Delsarte–Yudin bounds for 61 particles on the sphere S² with the attractive–repulsive power law r³ − 2r²

N = 61 classical particles lie on the unit sphere in ℝ³, and r is the chord between two. The energy E sums r³ − 2r² over all 1830 pairs, and E₀ is its minimum. Particles may coincide.

Bounds are rounded outwards (lower ones down, upper ones up). Gaps and the slack on the trial come from the printed bounds.

Write r³ − 2r² as f(t), with t = x·y = 1 − r²/2. The zonal polynomials of S² are P₁ = t, P₂ = (3t² − 1)/2, P₃ = (5t³ − 3t)/2, P₄ = (35t⁴ − 30t² + 3)/8, P₅ = (63t⁵ − 70t³ + 15t)/8, … By the addition theorem, each structure factor S_k = 1 + (2/61) Σ_pairs P_k(t) is a sum of squares. For h = Σ c_k P_k,
E = 1860.5 c₀ − 30.5 h(1) + Σ_pairs (f − h) + 30.5 Σ_(k≥1) c_k S_k,
so E₀ ≥ 1860.5 c₀ − 30.5 h(1) if h ≤ f and c₁, c₂, … ≥ 0. Numerically f = −0.800 − 0.114 P₁ + 0.762 P₂ + 0.0970 P₃ + 0.0288 P₄ + 0.0117 P₅ + 0.00570 P₆ + … The negative P₁ term rules out h = f.

Linear programs find h, and interval arithmetic proves h ≤ f. The dual optimum (uncertified) gives a particle w partners at each contact point t, and its first negative S_k shows the least degree worth trying next.
degree | t (w) with w ≥ 0.01 | f(t) | lower bound | next S_k ≤ −0.002 (k ≤ 30) | seconds
1 | 0.111 (60) | −1.185 | −2169 | S₂ = −28 | 0.06
2 | 0.568 (60) | −0.925 | −1694 | S₃ = −23 | 0.05
3 | −0.024 (26.1), 0.755 (33.9) | −1.165, −0.637 | −1586.5 | S₄ = −0.83 | 0.06
4 | −0.008 (26.6), 0.761 (33.4) | −1.17, −0.626 | −1586.4 | S₅ = −13 | 0.04
5 | 0.136 (33.3), 0.837 (26.7) | −1.184, −0.466 | −1582.3 | S₆ = −17 | 0.05
7 | −0.076 (19.2), 0.502 (24.8), 0.902 (16) | −1.147, −0.998, −0.305 | −1577.2 | S₈ = −3.1 | 0.06
9 | −0.039 (20.2), 0.262 (5.2), 0.634 (24.8), 0.958 (9.8) | −1.161, −1.159, −0.838, −0.144 | −1576.1 | S₁₀ = −9.3 | 0.06
12 | −0.064 (19.2), 0.417 (15.3), 0.723 (17.6), 0.967 (7.9) | −1.152, −1.073, −0.696, −0.115 | −1576.0 | S₁₃ = −11 | 0.06
30 | −0.105 (14), …, 0.764 (7.8), 0.855 (3.9), 0.953 (3.3), 0.994 (3) | −1.135, …, −0.62, −0.424, −0.159, −0.023 | −1575.7 | – | 0.1

The best of 300 descents has, numerically, the point group C1 and 61 inequivalent sites, with t from −0.68 to 0.988. Its S_k start 20, 0.26, 1.6, 0.19, 0.95, 1.0. Its verified energy gives −1575.7 ≤ E₀ ≤ −1546.4. Random positions average −1464.0, so the correlation energy (the amount that the upper bound saves) is 82.4. Relative to the correlation energy, the gap is 756% at degree 1, 179% at 2, 49% at 3, 49% at 4, 44% at 5, 37% at 7, 36% at 9, 36% at 12 and 36% at 30.

A short certificate is exactly
h = −0.848 + 0.64 P₂ + 0.176 P₃ + 0.008 P₅ + 0.013 P₆,
with h ≤ f proved on 14 subintervals. It has h(1) = −0.011 against f(1) = 0, so E₀ ≥ −1577.4. Its slack on the trial is 31.0. From unrounded values, the S_k supply 45.5% of that, including S₂ (16.2%) and S₃ (27.2%). The table shares out the rest, assigning the trial's pairs to the nearest local minimum of f − h.
t | P₂, P₃, P₅, P₆ | f | h | pairs | share of slack
−0.077 | −0.491, 0.114, −0.14, −0.274 | −1.1467 | −1.1469 | 716 | 51.6%
0.512 | −0.107, −0.432, 0.063, 0.315 | −0.9878 | −0.9879 | 615 | 1.0%
0.897 | 0.707, 0.459, −0.06, −0.257 | −0.3185 | −0.3186 | 499 | 1.9%

The same h gives E₀ ≥ −0.424N² + 0.0055N for every N.
N | lower | upper
59 | −1475.7 | −1446.7
60 | −1526.1 | −1496.1
61 | −1577.4 | −1546.4
62 | −1629.6 | −1597.6
63 | −1682.6 | −1649.5